A donor with three different masses

The masses along x, y and z are 1, 1.25 and 2.5. In effective atomic units H = ½p_x² + 0.4p_y² + 0.2p_z² − 1/r. Enclose E, the lowest level with odd parity under x → −x, even parity under y → −y and even parity under z → −z, in the 3D continuum.

Bounds are rounded outwards (lower ones down, upper ones up). Gaps and percentages come from the printed numbers.

Lowering every inverse mass to 0.4 leaves a Coulomb level with n = 2, so E ≥ −1/(2·0.4·2²) ≥ −0.3125. The kinetic energy contains 0.2(p_x² + p_y² + p_z²), 0.2(p_x² + p_y²) and 0.1p_x². Each can take part of the charge, as a Coulomb problem in 3, 2 and 1 dimensions with n ≥ 2, 3/2 and 1. Shares in the ratio 1.6 : 0.9 : 0.2 give E ≥ −1/5.4 ≥ −0.1852. From above, the trial function r e^(−λr) with nℓ, abs(m) = 2p, 1 has ⟨H⟩ = 0.42λ² − 0.5λ, and λ = 0.6 gives E ≤ −0.1488.

To prove E ≥ ε, show that H − ε has no negative eigenvalue. For a share t of the kinetic energy, write H − ε = [t(p² + λ²)/2 − 1/r] + W. The bracket is diagonal in the Sturmians, which are Coulomb functions with the common exponent λ and ⟨1/r⟩ = 1. Its entries are tλn − 1, with n = radial nodes + ℓ + 1, so only the first few are negative. W is a sum of squares ‖Xψ‖². Projecting each Xψ on a few Sturmians can only lower it, and leaves a finite matrix (Bazley–Fox).

Take t = 0.4, λ = 0.89 and ε = −0.1585, so that W = 0.3p_x² + 0.2p_y² + 0.00008. Drop the last term, which is positive. Let c₁ to c₈ be ψ's coefficients on (nℓ, abs(m)) = (2p, 1), (3p, 1), (4p, 1), (4f, 3), (4f, 1), (5p, 1), (5f, 3), (5f, 1). The bracket is nonnegative on all others, and on these it gives
  −0.288c₁² + 0.068c₂² + 0.424c₃² + 0.424c₄² + 0.424c₅² + 0.78c₆² + 0.78c₇² + 0.78c₈².
Projected on n ≤ 4, the term in p_x² adds
  0.3136(c₁ + (33/74)c₂ − (8√10/185)c₃ − (18/37)c₄ + 0.3768c₅ − (6√5/185)c₆ − (9√2/74)c₇ + (9√30/370)c₈)²
  + 0.3572(c₂ + (7√10/55)c₃ + (1/33)c₄ − (√15/165)c₅ − (4√5/55)c₆ − (3√2/11)c₇ + (3√30/55)c₈)²
  + 0.3058(c₃ + (√10/42)c₄ − (√6/42)c₅ + (√2/2)c₆ + (2√5/21)c₇ − (2√3/21)c₈)²
  + 0.1526(c₄ + (√2/4)c₇)²
  + 0.1526(c₅ + (√2/4)c₈)²
  + 0.1335(c₆)²
  + 0.1335(c₇)²
  + 0.1335(c₈)².
The term in p_y² adds
  0.06781(c₁ + (3/8)c₂ − (√10/10)c₃ + (3/2)c₄ + (√15/10)c₅ − (3√5/40)c₆ + (3√2/8)c₇ + (√30/40)c₈)²
  + 0.06675(c₂ − (√5/5)c₆ + √2 c₇ + (√30/15)c₈)².
The sum has the diagonal 0.0934, 0.564, 0.800, 0.805, 0.633, 1.09, 1.16, 0.989. Eliminating c₈ down to c₁ gives the pivots 0.989, 1.16, 1.09, 0.627, 0.789, 0.761, 0.502, 0.0062. With no negative pivots, E ≥ −0.1585.

Now every square is projected on n ≤ N + 1 and ℓ ≤ max ℓ + 1. The upper bound is Rayleigh–Ritz's on n ≤ N, with its own λ, and both are checked in interval arithmetic.
N | max ℓ | functions | λ | t | lower | upper | gap/binding | seconds, given λ
2 | 1 | 1 | 0.9 | 0.39 | −0.1580 | −0.1488 | 0.060 | 0.05
3 | 2 | 2 | 0.85 | 0.39 | −0.1569 | −0.1488 | 0.053 | 0.07
4 | 3 | 5 | 0.95 | 0.34 | −0.15397 | −0.15328 | 0.0045 | 0.08
6 | 5 | 14 | 0.95 | 0.34 | −0.153711 | −0.153614 | 6.3e-4 | 0.09
8 | 7 | 30 | 1.2 | 0.21 | −0.1536561 | −0.1536427 | 8.7e-5 | 0.09
11 | 10 | 70 | 1.2 | 0.21 | −0.1536491 | −0.15364617 | 1.9e-5 | 0.1
15 | 11 | 154 | 1.5 | 0.13 | −0.15364692 | −0.153646617 | 2.0e-6 | 0.2
21 | 13 | 336 | 2 | 0.076 | −0.153646684 | −0.153646656 | 1.8e-7 | 0.4
The binding energy obeys 0.153646656 ≤ −E ≤ 0.153646684, and relative gaps use its lower end. The earlier lower bounds fall short of the best upper one by 103% (heaviest mass), 21% (split charge) and 3.2% (the worked projection).

At N = 11 and ε = −0.1536491, W = 0.395p_x² + 0.295p_y² + 0.095p_z² + 0.0024491. Without the term in p_x², the bound is −0.39; without p_y², the bound is −0.192; without p_z², the bound is −0.169.

Keeping only the lowest angular momenta, at N = 11 and the same λ, with t searched afresh:
max ℓ | its weight in ψ at N = 21 (uncertified) | lower | upper
1 | 0.9709 | −0.1586 | −0.1488
3 | 0.0282 | −0.15381 | −0.15341
5 | 8.3e-4 | −0.1536544 | −0.153636
7 | 2.5e-5 | −0.1536493 | −0.15364583

The best Ritz function's moments (uncertified), with the first trial's in brackets, are ⟨1/r⟩ ≈ 0.307 (0.300), ⟨x²⟩ ≈ 13.7 (12.5), ⟨y²⟩ ≈ 3.92 (4.17), ⟨z²⟩ ≈ 2.46 (4.17), ⟨p_x²⟩ ≈ 0.199 (0.216), ⟨p_y²⟩ ≈ 0.0765 (0.0720) and ⟨p_z²⟩ ≈ 0.119 (0.0720).

Other levels, bounded the same way:
sector | level | lower | upper | level − E ≥ | ≤
even in x, even in y, even in z | 1 | −0.71585 | −0.71574 | −0.56221 | −0.56209
even in x, even in y, odd in z | 1 | −0.22000 | −0.21999 | −0.06636 | −0.06634
even in x, odd in y, even in z | 1 | −0.16880 | −0.16879 | −0.01516 | −0.01514

Varying the mass along z:
mass along z | binding at least | at most
0.75 | 0.12281 | 0.12283
1.75 | 0.14495 | 0.14497
2.5 | 0.15364 | 0.15365
3.5 | 0.16140 | 0.16141